Moment bounds for ions of spin 1 and 3/2 joined by a ligand at 95°

The cluster has seven orbitals and nine electrons, with model parameters in eV:
- ion A: orbitals d₁ and d₂ at ε = −2.8; U = 4, J = 0.6
- ligand L: orbitals x and y at ε = −8; U = 4, J = 0.8
- ion B: orbitals d₁, d₂ and d₃ at ε = −5.6; U = 4, J = 0.6
Each atom has Σ εᵢnᵢ + U Σ nᵢ↑nᵢ↓, plus Kanamori's (U − 5J/2)nᵢnⱼ − 2J Sᵢ·Sⱼ + J(c†ᵢ↑c†ᵢ↓cⱼ↓cⱼ↑ + h.c.) for each pair of its orbitals. The hopping −t Σσ (c†ᵢσ cⱼσ + h.c.) has t = 0.74 for A(d₁)–L(x); t = −0.74 for B(d₁)–L(x); t = 0.68 for A(d₁)–L(y) and B(d₁)–L(y); t = −0.1 for A(d₁)–B(d₁).

E(S) is this finite model's lowest energy with total spin S, measured from −29.6 eV, the rounded minimum without hopping. Do high-degree operators on single atoms or bilinears between atoms give the better lower bound?

Bounds are rounded outwards (lower ones down, upper ones up). Gaps and percentages come from the printed numbers, and those marked ≤ are rounded up.

Writing n(s) for n electrons with spin s, the interacting atoms have these lowest energies at and near their fillings:
- A: 1(1/2) at −2.8; 2(0) at −2.2; 2(1) at −3.4; 3(1/2) at 0.6
- L: 2(0) at −12.8; 2(1) at −14.4; 3(1/2) at −16; 4(0) at −16
- B: 2(0) at −7.8; 2(1) at −9; 3(1/2) at −8.4; 3(3/2) at −10.2; 4(0) at −5; 4(1) at −6.2

Without hopping, a lowest state has 2(1) on A, 4(0) on L and 3(3/2) on B, at −3.4 − 16 − 10.2. With it, numerical eigenvectors give E(1/2) ≤ −0.47434, E(3/2) ≤ −0.47408 and E(5/2) ≤ −0.47366. For certified lower bounds we minimize ⟨H⟩ over symmetric moments that make ⟨X†Y⟩ positive semidefinite for X and Y in one list for the whole cluster, in a state annihilated by Σnᵢ − 9, by the total Sᶻ − S and S⁺, and by operators that lead to an impossible sector. The list always has 1, c, c† and the bilinears within each atom.

One route adds the bilinears between atoms, which gives the D, Q and G conditions. The other makes each interacting atom's density matrix positive, and adds the spin-½ parts of its cubic operators c†cc and quintic ones c†c†ccc, with adjoints, in which just one orbital, a hopping one, appears an odd number of times. For example, with A's orbitals numbered in order, the commutator of c₁↑ with that atom's energy is −2.8c₁↑ + 4n₁↓c₁↑ + 2.2n₂↑c₁↑ + 2.8n₂↓c₁↑ − 0.6S⁻₂c₁↓ + 0.6c†₁↓c₂↓c₂↑. Spin dressing adds Sᶻc↑ + S⁻c↓, with an ion's spin and another atom's hopping electron.

constraints | moments for each S | seconds | E(1/2) ≥ | E(3/2) ≥ | E(5/2) ≥ | gap/|E(1/2)|
atomic density matrices | 211, 211, 211 | 0.6 | −0.636 | −0.5687 | −0.4775 | 34%
those + cubic | 451, 451, 451 | 1.8 | −0.4981 | −0.4922 | −0.47367 | 5.0%
those + cubic + quintic | 1335, 1335, 1335 | 24 | −0.4961 | −0.4907 | −0.47367 | 4.6%
DQG | 359, 359, 359 | 0.8 | −0.47455 | −0.47411 | −0.47367 | 0.044%
DQG + atomic density matrices | 409, 409, 409 | 1.7 | −0.47453 | −0.47411 | −0.47367 | 0.040%
both routes | 1453, 1453, 1453 | 33 | −0.47451 | −0.47411 | −0.47367 | 0.036%
both + spin dressing | 1807, 1807, 1807 | 58 | −0.47443 | −0.47411 | −0.47367 | 0.019%

For the doublet, which hopping takes down to −0.474 eV, DQG ends within 0.21 meV, while the atomic route leaves 21.76 meV. These are some uncertified optimal moments for S = 1/2, each rounded on its own, where a hop is Σσ (c†c + h.c.).

mean of | first row | with cubic | DQG | last row | trial state, symmetrized
electrons in A(d₁) | 1.000 | 1.020 | 1.051 | 1.051 | 1.051
electrons in A(d₂) | 1.050 | 1.039 | 1.000 | 1.000 | 1.000
electrons in L(x) | 1.991 | 1.940 | 1.947 | 1.948 | 1.948
electrons in L(y) | 1.894 | 1.944 | 1.951 | 1.950 | 1.950
electrons in B(d₁) | 1.000 | 1.028 | 1.051 | 1.051 | 1.051
electrons in B(d₂) | 1.033 | 1.015 | 1.000 | 1.000 | 1.000
spin squared on A | 1.934 | 1.922 | 1.935 | 1.935 | 1.935
spin squared on B | 3.629 | 3.647 | 3.660 | 3.660 | 3.660
hop A(d₁)–L(x) | 0.050 | 0.334 | 0.309 | 0.307 | 0.307
hop A(d₁)–L(y) | 0.630 | 0.345 | 0.312 | 0.313 | 0.313
hop A(d₁)–B(d₁) | −1.734 | −0.132 | −0.083 | −0.087 | −0.086
hop L(x)–B(d₁) | −0.049 | −0.329 | −0.309 | −0.307 | −0.307
spin product of A and B | −2.368 | −2.377 | −2.393 | −2.394 | −2.394

Scaling every hopping changes the comparison as follows, leaving out S = 5/2 (within 1 meV throughout).

S | factor | E(S) ≤ | with cubic | gap | DQG | gap
1/2 | 0.25 | −0.031710 | −0.03198 | 0.85% | −0.031749 | 0.12%
1/2 | 0.5 | −0.12493 | −0.1271 | 1.7% | −0.12504 | 0.088%
1/2 | 2 | −1.6358 | −1.837 | 12% | −1.6399 | 0.25%
1/2 | 4 | −6.5217 | −6.724 | 3.1% | −6.5589 | 0.57%
3/2 | 0.25 | −0.031607 | −0.03192 | 0.99% | −0.031608 | ≤0.01%
3/2 | 0.5 | −0.12463 | −0.1268 | 1.7% | −0.12464 | ≤0.01%
3/2 | 2 | −1.63935 | −1.775 | 8.3% | −1.63960 | 0.015%
3/2 | 4 | −5.9778 | −6.128 | 2.5% | −5.9790 | 0.020%